Closed-walk bounds for the Γ-matrix Kitaev model on a bond-depleted simple cubic lattice, K = (1, 1, 1)

Spins 3/2, each with five anticommuting Hermitian matrices Γ that square to 1, sit on an infinite simple cubic lattice with 2/9 of its bonds removed. Its 3D cell has three sites (A1, A2, B), and B(1,−1,0) is B shifted by (1,−1,0) cells. Each cell's seven bonds form three symmetry classes:
class 1, K₁ = 1: A1–B, A1–B(1,−1,0), A2–B, A2–B(1,−1,0) (making one-dimensional strands)
class 2, K₂ = 1: A1–A2(1,0,−1), A1–A2(0,1,−1) (making chains)
class 3, K₃ = 1: A1–A2(0,0,−1) (making dimers)
A site uses a different Γ for each of its bonds in H = Σ K ΓᵢΓⱼ. Bound the ground-state energy per site, e, without assuming a flux sector.

Bounds are rounded outwards (lower ones down, upper ones up), and any percentage after “over” down. Gaps come from the printed bounds.

Kitaev's mapping turns H into free Majorana fermions with conserved bond signs uᵢⱼ = −uⱼᵢ = ±1. For the best signs, e = −⟨|ε|⟩/2, averaged over the eigenvalues ε of Mᵢⱼ = iKuᵢⱼ. Row sums show |ε| ≤ 5. The moments μₙ = ⟨εⁿ⟩ count closed walks, and odd loops cancel against their reverses. Let w₁, w₂, w₃, w₄, w₅, w₆, w₇ be the mean product of iu around these loops, from −1 (π flux) to 1:
w₁: A1–A2(1,0,−1)–A1(1,−1,0)–B(1,−1,0), two squares a cell
w₂: A1–B–A2–B(1,−1,0), one square a cell
w₃: A1–B–A2–B(1,−1,0)–A1(1,−1,0)–A2(1,0,−1), four hexagons a cell
w₄: A1–A2(1,0,−1)–A1(1,0,0)–B(1,0,0)–A1(0,1,0)–A2(0,1,−1), two hexagons a cell
w₅: A1–A2(0,1,−1)–B(1,0,−1)–A2(1,0,−1)–A1(1,−1,0)–B(1,−1,0), two hexagons a cell
w₆: A1–A2(0,0,−1)–B(1,−1,−1)–A2(1,−1,−1)–A1(1,−1,0)–B(1,−1,0), one hexagon a cell
w₇: A1–A2(1,0,−1)–A1(1,0,0)–A2(1,1,−1)–A1(0,1,0)–A2(0,1,−1), one hexagon a cell
With ΣK² = 5 at A1 and 4 at B,
  μ₂ = 14/3
  μ₄ = 118/3 + (16/3)w₁ + (8/3)w₂
  μ₆ = 1190/3 + 120w₁ + 56w₂ + 16w₃ + 8w₄ + 8w₅ + 4w₆ + 4w₇
  μ₈ = 13150/3 + (6272/3)w₁ + 944w₂ + (1472/3)w₃ + (736/3)w₄ + (736/3)w₅ + (352/3)w₆ + 128w₇ + 368v
where −1 ≤ v ≤ 1 averages the 63 further loops a cell that 8 steps can trace.

Cauchy–Schwarz gives e ≥ −√μ₂/2 ≥ −1.0802. An even polynomial that touches t = |ε| from above at 2 and 3 uses more:
  1116 + 583t² − 32t⁴ + t⁶ − 1500t = (t − 2)²(t − 3)²(31 + 10t + t²) ≥ 0.
Averaging gives 1500⟨|ε|⟩ ≤ 8924/3 − (152/3)w₁ − (88/3)w₂ + 16w₃ + 8w₄ + 8w₅ + 4w₆ + 4w₇, which is at most 9284/3, at w₁ = −1, w₂ = −1, w₃ = 1, w₄ = 1, w₅ = 1, w₆ = 1 and w₇ = 1. So e ≥ −2321/2250 > −1.0316.

For a trial sector, take u = 1 along each bond as listed, but −1 on A2–B(1,−1,0), A1–A2(1,0,−1) and A1(0,1,0)–B(1,0,0), repeated by (1,0,0), (1,−2,0) and (0,0,1). Then w₁ = −1, w₂ = −1, w₃ = 1, w₄ = 1, w₅ = 1, w₆ = −1 and w₇ = −1, and this sector has μ₄ = 94/3 and μ₆ = 734/3. Hölder's inequality gives e ≤ −√(μ₂³/μ₄)/2 ≤ −0.9004, and polynomials under |ε| of degree 8 and 32 give −0.9827 and −1.0091. An uncertified band sum is −1.0096.

Any even polynomial above |ε| on [0, 5] bounds e from below once every loop is given its worst flux. A linear program picks one of each degree, and Sturm's theorem checks it. The last two columns describe the uncertified optimum, and like the gap they use the loop relations.
degree | loop types | e ≥ | with loop relations | relative gap to −1.0091 | touches at t | w₁, w₂, w₃, w₄
2 | 0 | −1.0802 | −1.0802 | 7.0% | 2.2 | –
4 | 2 | −1.0577 | −1.0577 | 4.8% | 2.0, 5.0 | −1, −1
6 | 7 | −1.0284 | −1.0186 | 0.94% | 1.4, 2.9 | −1, −1, 1, 1
8 | 31 | −1.0284 | −1.0171 | 0.79% | 1.4, 2.8, 5.0 | −1, −1, 1, 1
10 | 175 | −1.0284 | −1.0128 | 0.37% | 1.2, 2.5, 3.2 | −0.98, −0.98, 1, 1
Loops of types 1 and 4 merge into one of type 6, whose sign is their product. That relation requires −w₁ + w₄ + w₆ ≤ 1. Without the relations, the optimum at degree 6 has w₁ = −1, w₄ = 1 and w₆ = 1, which makes the left side 3.

The best lower bound is the table's entry for degree 10 with loop relations, from a separate polynomial that isn't printed. So −1.0128 ≤ e ≤ −1.0091. At degree 10 with the loop relations, w₁ ≥ −0.83 would force e ≥ −1.0089, so over 91% of those squares have π flux; and w₂ ≥ −0.81 would force e ≥ −1.0089, so over 90% of those squares have π flux; and w₃ ≤ 0.79 would force e ≥ −1.0088, so over 89% of those hexagons have zero flux. Only w₁, w₂ and w₃ were tested in this way.